Bounds from concavity in the attractive Hubbard model on the chain of edge-sharing hexagons at n = 1/2

Spin-½ electrons move on an infinite one-dimensional lattice with sites A, B, C and D in each cell. Each cell's bonds, with the far end's cell offset in brackets, are of two types:
  α (legs): A–B, C–D, B–A(1), D–C(1)
  β (rungs): A–C
Coordination numbers are 3 for A and C, and 2 for B and D.

  H = −Σ_bonds t T_ij + Σ_sites U d_i,

with T_ij = Σ_σ (c†_iσ c_jσ + h.c.), n_i = n_i↑ + n_i↓ and d_i = n_i↑ n_i↓. Here t = 1 and U = −6. There are n = 1/2 electrons per site, or 2 per cell, and e is the ground-state energy per site. What do energy bounds at other values of U prove about w = ⟨∂H/∂U⟩ per site, in any ground state at U = −6?

Bounds on e and w are rounded outwards (lower ones down, upper ones up). Gaps come from the printed numbers.

Here w = 0.5⟨d_i on A and C⟩ + 0.5⟨d_i on B and D⟩, averaged over equivalent terms. The ground state at U = −6 is a trial state at any other U, so e(U) ≤ e(−6) + (U + 6)w. A lower bound at a larger U therefore limits w from below, and one at a smaller U from above.

Lower bounds come from Anderson's argument. In a symmetry-averaged state equivalent terms have equal means, so one cell of H − μ Σ n_i has the same mean as any cluster operator h with the same total coefficient for each type of term. That mean is at least the lowest level of h over all particle numbers. The equivalent sites are A ~ C and B ~ D. The coefficients are optimized on the sites B0 A1 B1 C1, and then on A0 B0 C0 D0 A1 B1 C1 D1, there with T_ij and S_i·S_j allowed on further pairs (S_i the spin at i), in 8 s a point. Sites are named by position, so B1 is site B of cell 1. Upper bounds are from matrix-product states of bond dimension up to 56. The gap between the two is given relative to the energy that the upper bound gains over uncorrelated sites, filled at random so as to minimize just the on-site terms.

At U = −6, with sites numbered from 1 as listed, the coefficients on four sites, at μ = −3.81, round to
  h = −4(T_12 + T_23)/2 − T_24 − 12.87 d_2 + 0.87 d_4 − 12(d_1 + d_3)/2 + 7.88 n_2 − 0.26 n_4 + 7.62(n_1 + n_3)/2.
With 0, 1, 2, … electrons the lowest levels are about 0.00, −0.416, −0.417, −0.421, 0.15, 0.94, 1.45, 5.57, 6.48. The proved minimum gives e ≥ [−0.4214 − 3.81 × 2]/4 ≥ −2.0104. A separate certificate, not shown, has less rounded coefficients, and its own minimum over all particle numbers gives −2.0093.

At U = −12, the coefficients on four sites, at μ = −6.45, round to
  h = −4(T_12 + T_23)/2 − T_24 − 24.36 d_2 + 0.36 d_4 − 24(d_1 + d_3)/2 + 12.99 n_2 − 0.09 n_4 + 12.9(n_1 + n_3)/2.
The levels are about 0.00, −0.174, −0.176, −0.182, 0.06, 0.53, 0.73, 3.23, 3.60. The proved minimum gives e ≥ [−0.1819 − 6.45 × 2]/4 ≥ −3.2705. A separate certificate with less rounded coefficients gives −3.2691.

The table's other lower bounds, including all those on 8 sites, come from separate certificates that are not shown. Unless stated otherwise, what follows uses the better lower bound in each row.
U | lower bound, 4 sites | lower bound, 8 sites | upper bound | uncorrelated sites | gap
−24 | −6.1356 | −6.1000 | – | – | –
−18 | −4.6806 | −4.6330 | – | – | –
−12 | −3.2691 | −3.1982 | −3.1905 | −3.0000 | 4.0%
−9 | −2.6045 | −2.5110 | – | – | –
−6 | −2.0093 | −1.8755 | −1.8522 | −1.5000 | 6.6%
−4.5 | −1.7611 | −1.5953 | – | – | –
−3 | −1.5567 | −1.3556 | −1.3095 | −0.7500 | 8.2%
−1.5 | −1.3980 | −1.1682 | – | – | –
0 | −1.2808 | −1.0391 | – | – | –

The chords from U = −6 are:
  to −24: w ≤ (−1.8522 + 6.1000)/18 ≤ 0.236
  to −18: w ≤ (−1.8522 + 4.6330)/12 ≤ 0.232
  to −12: w ≤ (−1.8522 + 3.1982)/6 ≤ 0.225
  to −9: w ≤ (−1.8522 + 2.5110)/3 ≤ 0.220
  to −4.5: w ≥ (−1.5953 + 1.8522)/1.5 ≥ 0.171
  to −3: w ≥ (−1.3556 + 1.8522)/3 ≥ 0.165
  to −1.5: w ≥ (−1.1682 + 1.8522)/4.5 ≥ 0.152
  to 0: w ≥ (−1.0391 + 1.8522)/6 ≥ 0.135
So 0.171 ≤ w ≤ 0.220, from U = −4.5 and −9. The trial state has 0.203 (uncertified). With four sites the range is 0.100 to 0.236.

At U = −12 the best chords go to −9 and −18: w ≥ (−2.5110 + 3.1905)/3 ≥ 0.226 and w ≤ (−3.1905 + 4.6330)/6 ≤ 0.241, against 0.235 in the trial state.
At U = −3 the best chords go to −1.5 and −6: w ≥ (−1.1682 + 1.3095)/1.5 ≥ 0.094 and w ≤ (−1.3095 + 1.8755)/3 ≤ 0.189, against 0.152 in the trial state.
Thus w falls by at least 0.037 from U = −12 to −3. Concavity also fills in the table: e(−5.25) is at least the average of −1.8755 and −1.5953, so at least −1.7354, and at most −1.8522 + 0.75 × (0.220) ≤ −1.6872.